H₂⁺ at a bond length of 1 in a spheroidal cavity, lowest σu state: from a local energy fitted at a few configurations to a proof

An electron moves around two fixed nuclei on the z axis: A, of charge 1, at z = −0.5, and B, of charge 1, at z = 0.5. Its distances are a from A and b from B. A hard wall confines it to a + b ≤ 3. E is the lowest level with angular momentum 0 about the z axis that is odd in z. In atomic units, without the constant Coulomb energy between A and B,
  H = −∇²/2 + V, with V = −1/a − 1/b.
A large variational calculation gives E ≈ 1.63092 (computed). The task is to prove a lower bound without a basis set.

Use the prolate spheroidal coordinates λ = a + b and μ = a − b, and let p = λ² − μ², so that 1 ≤ λ ≤ 3, −1 ≤ μ ≤ 1 and V = −4λ/p. The lowest state is unique and has no nodes beyond those that its symmetry forces, so it is χ times a function of λ and μ that is even in μ, where χ = z. As ∇²χ = 0, ∇²(χf) = χΔf, where Δf = ∇²f + 2∇χ·∇f/χ. Then
  |∇λ|² = 4(λ² − 1)/p, |∇μ|² = 4(1 − μ²)/p, ∇λ·∇μ = 0, Δλ = 16λ/p − 8/(λp), Δμ = 8/(μp) − 16μ/p.

The local energy of φ = χ exp(−S) is
  W = Hφ/φ = V + ΔS/2 − |∇S|²/2.
For any state ψ of this form, integration by parts gives ⟨ψ|H − W|ψ⟩ = ∫|∇ψ − ψ∇φ/φ|²/2 ≥ 0, so E ≥ inf W (Barta's inequality). Here S must be finite inside the region. It may have cusps, but no kink across a surface, which would add a delta function to W. It is easy to choose the coefficients that maximize the lowest W on a sample of configurations, but that proves nothing, since the optimum tends to push W down wherever it is not sampled. So minimize W numerically to find a counterexample, a simple configuration where W is lower, add it to the sample, and optimize again. The coefficients are rounded one at a time, optimizing the rest again. Rounding can lower W a little. The final bound is a round number just below inf W, and its gap to E comes from the printed numbers. Where W can diverge, the constraint is that its leading coefficient is not negative. Limits are for ε → 0⁺.

Take S = αλ + β ln(3 − λ) + γμ² + δ/λ + ηλ³, for which
  W = 4δ(λ² − 1)/(λ³p) + 4δ/(λ³p) − 4(α + 2δ)/(λp) + 4γ(1 − μ²)/p + 8γ/p + 4(2α − 3η − 1)λ/p + 12ηλ(λ² − 1)/p − 16γμ²/p − 8γ²μ²(1 − μ²)/p + 24ηλ³/p + 4β/(λp(3 − λ)) − 8βλ/(p(3 − λ)) − 2β(λ² − 1)/(p(3 − λ)²) − 2(λ² − 1)(−δ/λ² + α + 3ηλ² − β/(3 − λ))²/p.
The last three terms of S were picked by scanning about 19 simple ones, with constants sized from the variational wave function. That scan already optimized S over all configurations, and proved E ≥ 1.6273 with
  S = 0.3862λ − ln(3 − λ) + 0.082μ² − 0.252/λ + 0.0107λ³.
Here the coefficients are found again from a sample, and the known optimum's gap to E sets how finely to round, and when to stop.

Begin with a sample of typical configurations, drawn at random from the variational wave function and moved to the nearest points of a coarse grid:
  λ = 1.1, μ = 1 (on the axis, 0.050 from B): W ≈ −20.95238 + 24.58874α − 13.49546β − 38.09524γ − 17.31602δ + 102.4571η − (1.414214α − 0.7443229β − 1.168772δ + 5.133595η)²
  λ = 1.5, μ = 0.5 (0.50 from B): W ≈ −3 + 4.66667α − 3.66667β + 3.5γ − 1.33333δ + 42.75η − (1.11803α − 0.745356β − 0.496904δ + 7.54673η)² − (0.866025γ)²
  λ = 1.5, μ = 1 (on the axis, 0.25 from B): W ≈ −4.8 + 7.46667α − 5.86667β − 6.4γ − 2.13333δ + 68.4η − (1.41421α − 0.942809β − 0.628539δ + 9.54594η)²
  λ = 1.1, μ = 0.5 (0.30 from B): W ≈ −4.58333 + 5.37879α − 2.95213β + 7.29167γ − 3.78788δ + 22.4125η − (0.661438α − 0.348125β − 0.546643δ + 2.40102η)² − (1.25γ)²
  λ = 2, μ = 0.5 (0.75 from B): W ≈ −2.13333 + 3.73333α − 5.33333β + 1.86667γ − 0.533333δ + 64η − (1.26491α − 1.26491β − 0.316228δ + 15.1789η)² − (0.632456γ)²
  λ = 1.25, μ = 0.5 (0.38 from B): W ≈ −3.8095 + 5.181α − 3.2404β + 5.3333γ − 2.4381δ + 30.714η − (0.92582α − 0.52904β − 0.59252δ + 4.3398η)² − (1.069γ)²
  λ = 2.5, μ = 1 (on the axis, 0.75 from B): W ≈ −1.904762 + 3.504762α − 15.00952β − 1.52381γ − 0.3047619δ + 95.71429η − (1.414214α − 2.828427β − 0.2262742δ + 26.5165η)²
The last was added because the fit to the others lost too much in rounding.

Round 1. The best coefficients for the sample are about η = −0.28, δ = 1.7334, γ = 0.10153, β = −4.3671 and α = 1.1655, and the lowest W in it is then 2.0099. That is above the computed E, so W must be lower somewhere else.
A counterexample is λ = 3 − ε, μ = 1 (at the wall, on the axis, 1.0 from B), where
  ε²W → −2β² − 2β.
With these coefficients that is −29, so W → −∞. Add it to the sample.

Round 2. The best coefficients for the sample are about η = 0.010716, δ = −0.2491, γ = 0.08242, β = −1 and α = 0.3862, and the lowest W in it is then 1.6322. That is above the computed E, so W must be lower somewhere else.
A counterexample is λ = 1.1, μ = 0.9 (0.10 from B), where
  W ≈ −11 + 12.91α − 7.085β − 10.5γ − 9.091δ + 53.79η − (1.025α − 0.5393β − 0.8469δ + 3.72η)² − (1.754γ)².
With these coefficients that is 1.6190. Add it to the sample.

Round 3. The best coefficients for the sample are about η = 0.01078, δ = −0.2524, γ = 0.08226, β = −1 and α = 0.38475, and the lowest W in it is then 1.6316. That is above the computed E, so W must be lower somewhere else.
A counterexample is λ = 1.2, μ = 0.8 (0.20 from B), where
  W ≈ −6 + 7.83333α − 4.69136β − γ − 4.16667δ + 41.76η − (1.04881α − 0.582672β − 0.728339δ + 4.53085η)² − (1.51789γ)².
With these coefficients that is 1.6236. Add it to the sample.

Round 4. The best coefficients for the sample are about η = 0.01083, δ = −0.2576, γ = 0.08218, β = −1 and α = 0.38327, and the lowest W in it is then 1.6298.
A counterexample is λ = 1.4, μ = 0.8 (0.30 from B), where
  W ≈ −4.242 + 6.32α − 4.518β − 0.6061γ − 2.165δ + 49.38η − (1.206α − 0.7538β − 0.6153δ + 7.092η)² − (1.182γ)².
With these coefficients that is 1.6252. Add it to the sample.

Round 5. The best coefficients for the sample are about η = 0.01053, δ = −0.2484, γ = 0.0831, β = −1 and α = 0.3893, and the lowest W in it is then 1.6292.
A counterexample is λ = 2, μ = 1 (on the axis, 0.50 from B), where
  W = −2α² + 4αβ + αδ − 48αη − 2β² − βδ + 48βη − δ²/8 + 12δη − 288η² + 14α/3 − 20β/3 − 8γ/3 − 2δ/3 + 80η − 8/3.
With these coefficients that is 1.6245. Add it to the sample.

Round 6. The best coefficients for the sample are about η = 0.01066, δ = −0.2505, γ = 0.0821, β = −1 and α = 0.38728, and the lowest W in it is then 1.6289.
A counterexample is λ = 2.3, μ = 0.8 (0.75 from B), where
  W ≈ −1.97849 + 3.58298α − 8.88418β − 0.172043γ − 0.374007δ + 82.3252η − (1.35837α − 1.94052β − 0.25678δ + 21.5573η)² − (0.629593γ)².
With these coefficients that is 1.6262. Add it to the sample.

Round 7. The best coefficients for the sample are about η = 0.0107, δ = −0.2516, γ = 0.0812, β = −1 and α = 0.38617, and the lowest W in it is then 1.6281.
A counterexample is λ = 1.2, μ = 0.7 (0.25 from B), where
  W ≈ −5.0526 + 6.5965α − 3.9506β + 2.3158γ − 3.5088δ + 35.166η − (0.96245α − 0.5347β − 0.66837δ + 4.1578η)² − (1.4507γ)².
With these coefficients that is 1.6264. Add it to the sample.

Round 8. The best coefficients for the sample are about η = 0.0106, δ = −0.2503, γ = 0.0817, β = −1 and α = 0.38747, and the lowest W in it is then 1.6280.
A counterexample is λ = 2, μ = 0.8 (0.60 from B), where
  W ≈ −2.381 + 4.1667α − 5.9524β − 0.2381γ − 0.59524δ + 71.429η − (1.3363α − 1.3363β − 0.33408δ + 16.036η)² − (0.74066γ)².
With these coefficients that is 1.6266. Add it to the sample.

Round 9. The best coefficients for the sample are about η = 0.01071, δ = −0.252, γ = 0.0817, β = −1 and α = 0.38602, and the lowest W in it is then 1.6277.
A counterexample is λ = 1.27, μ = 0.75 (0.26 from B), where
  W ≈ −4.83625 + 6.67402α − 4.24773β + 0.714014γ − 2.99848δ + 41.186η − (1.08027α − 0.624434β − 0.669769δ + 5.2271η)² − (1.36905γ)².
With these coefficients that is 1.6271. Add it to the sample.

Round 10. The best coefficients for the sample are about η = 0.01077, δ = −0.255, γ = 0.0812, β = −1 and α = 0.38478, and the lowest W in it is then 1.6275.
A counterexample is λ = 1.5, μ = 0.7 (0.40 from B), where
  W ≈ −3.40909 + 5.30303α − 4.16667β + 1.25γ − 1.51515δ + 48.5795η − (1.19183α − 0.794552β − 0.529701δ + 8.04484η)² − (1.06579γ)².
With these coefficients that is 1.6264. Add it to the sample.

Round 11. The best coefficients for the sample are about η = 0.0107, δ = −0.252, γ = 0.0815, β = −1 and α = 0.38622, and the lowest W in it is then 1.6275.
No configuration is much lower now. With S = 0.38622λ − ln(3 − λ) + 0.0815μ² − 0.252/λ + 0.0107λ³, the inequality W ≥ 1.6272, with its denominators cleared, was verified rigorously for all configurations by Bernstein subdivision. That proves E ≥ 1.6272, which leaves a gap of 0.0037 to the computed E. This bound is worse than the 1.6273 that the scan had already proved. Without rounding, the lowest W in the sample could reach 1.6275 (computed). So no coefficients can give more than about that, and the rest of the gap needs more terms.